Lower bounds from spin-reflection positivity for a ring of 10 sites in the attractive Hubbard model

The 10 sites have one orbital each, and the 10 bonds are 1–2–…–10 and 1–10. The Hamiltonian is H = −t Σ hᵢⱼ + U Σ nᵢ↑nᵢ↓, where hᵢⱼ = Σσ (c†ᵢσ cⱼσ + h.c.) hops along a bond. Here t = 1 and U = −2, so energies are in units of t.

E(N) is the lowest energy of this finite lattice model with N electrons. We certify E(4) and its even neighbours.

Bounds are rounded outwards (lower ones down, upper ones up), unless marked ≈. Differences and percentages come from the printed numbers, and errors marked < are rounded up.

Every multiplet of 4 electrons has a state with two of each spin. Its amplitudes form a 45×45 matrix W, indexed by the up and down occupations a and b. H acts as L(W) = TW + WT + D∘W, where T is the one-body operator for two spinless fermions, ∘ multiplies entries and D(a, b) = −2a·b. So D is minus a Gram matrix.

Replacing a Hermitian W by |W| can't raise that term and changes no other, so some lowest state has W₀ ⪰ 0 (Lieb). If W ≻ 0 and L(W) ⪰ eW, then E(4) tr(W₀W) = tr(W₀L(W)) ≥ e tr(W₀W). This matrix form of Barta's bound needs only 45×45 factorizations for 2,025 amplitudes. The one-electron levels are ±2, ±1.618 (twice) and ±0.618 (twice). W = 1 has L(W) = 2T − 4, so the lowest two give e ≈ 2×(−3.618) − 4 = −11.236. The best determinant found gives −8.20015 and a converged Lanczos vector −8.73761. Errors below are measured from the latter, as shares of the correlation energy between the two, 0.53746.

The matrix exp(−βT) is a number-projected BCS state, and multiplying its entries by exp(−gD), a Gutzwiller factor, keeps it positive. With tr W² = 1 and δ = 10⁻⁷ added to the diagonal, the largest e and the Rayleigh quotient bracket E(4) (a dash is below −100):

β | g = 0 | g = 0.05 | g = 0.1 | g = 0.2 | g = 0.3
0.3 | [−9.8, −7.2] | [−9.9, −7.0] | [−10.0, −6.8] | [−10.2, −6.4] | [−10.3, −6.0]
0.5 | [−9.29, −8.10] | [−9.39, −7.96] | [−9.49, −7.80] | [−9.68, −7.4] | [−9.9, −6.9]
0.7 | [−15.0, −8.42] | [−9.09, −8.38] | [−9.19, −8.29] | [−9.39, −8.00] | [−9.58, −7.6]
1.5 | [–, −8.49] | [−30, −8.60] | [−13.9, −8.674] | [−8.91, −8.662] | [−9.08, −8.46]
3 | [–, −8.36] | [−39, −8.49] | [−22, −8.59] | [−12.3, −8.683] | [−10.7, −8.59]
10 | [–, −8.24] | [−48, −8.38] | [−28, −8.49] | [−17.4, −8.60] | [−13.9, −8.56]

The best lower bound here, at β = 1.5 and g = 0.2, errs by 32%, and the best upper bound, at β = 3 and g = 0.2, by 10%. The latter state's own lower bound is worse than that of W = 1. Lanczos vectors grown from W = 1 needn't be positive, so δ is tuned for their lower bounds.

steps | least eigenvalue of W | δ | E(4) ≥ | error | E(4) ≤ | error
4 | −0.01 | 0.03 | −9.12 | 71% | −8.448 | 54%
8 | 8×10⁻⁴ | 0.03 | −8.95 | 40% | −8.723 | 2.7%
12 | 0.003 | 0.001 | −8.753 | 2.9% | −8.73759 | 0.0037%
16 | 0.003 | 3×10⁻⁵ | −8.73809 | 0.089% | −8.73761 | <0.002%

After 25 Lanczos steps, W's eigenvalues begin 0.643, 0.643, 0.240, 0.143 and 0.143. With δ = 10⁻⁷ it proves −8.73762 ≤ E(4) ≤ −8.73761, in <0.01 s. Other sectors go the same way.

N | size of W | free electrons | E(N) ≥ | E(N) ≤ | E(N) − E(N − 2)
2 | 10 | −4.000 | −4.4860 | −4.4859 | –
4 | 45 | −7.236 | −8.7377 | −8.7376 | [−4.2518, −4.2516]
6 | 120 | −10.472 | −12.8348 | −12.8347 | [−4.0972, −4.0970]
8 | 210 | −11.708 | −15.8700 | −15.8699 | [−3.0353, −3.0351]

So at N = 4 the next pair costs 0.1544 to 0.1548 more than the last, against 0.000 for free electrons.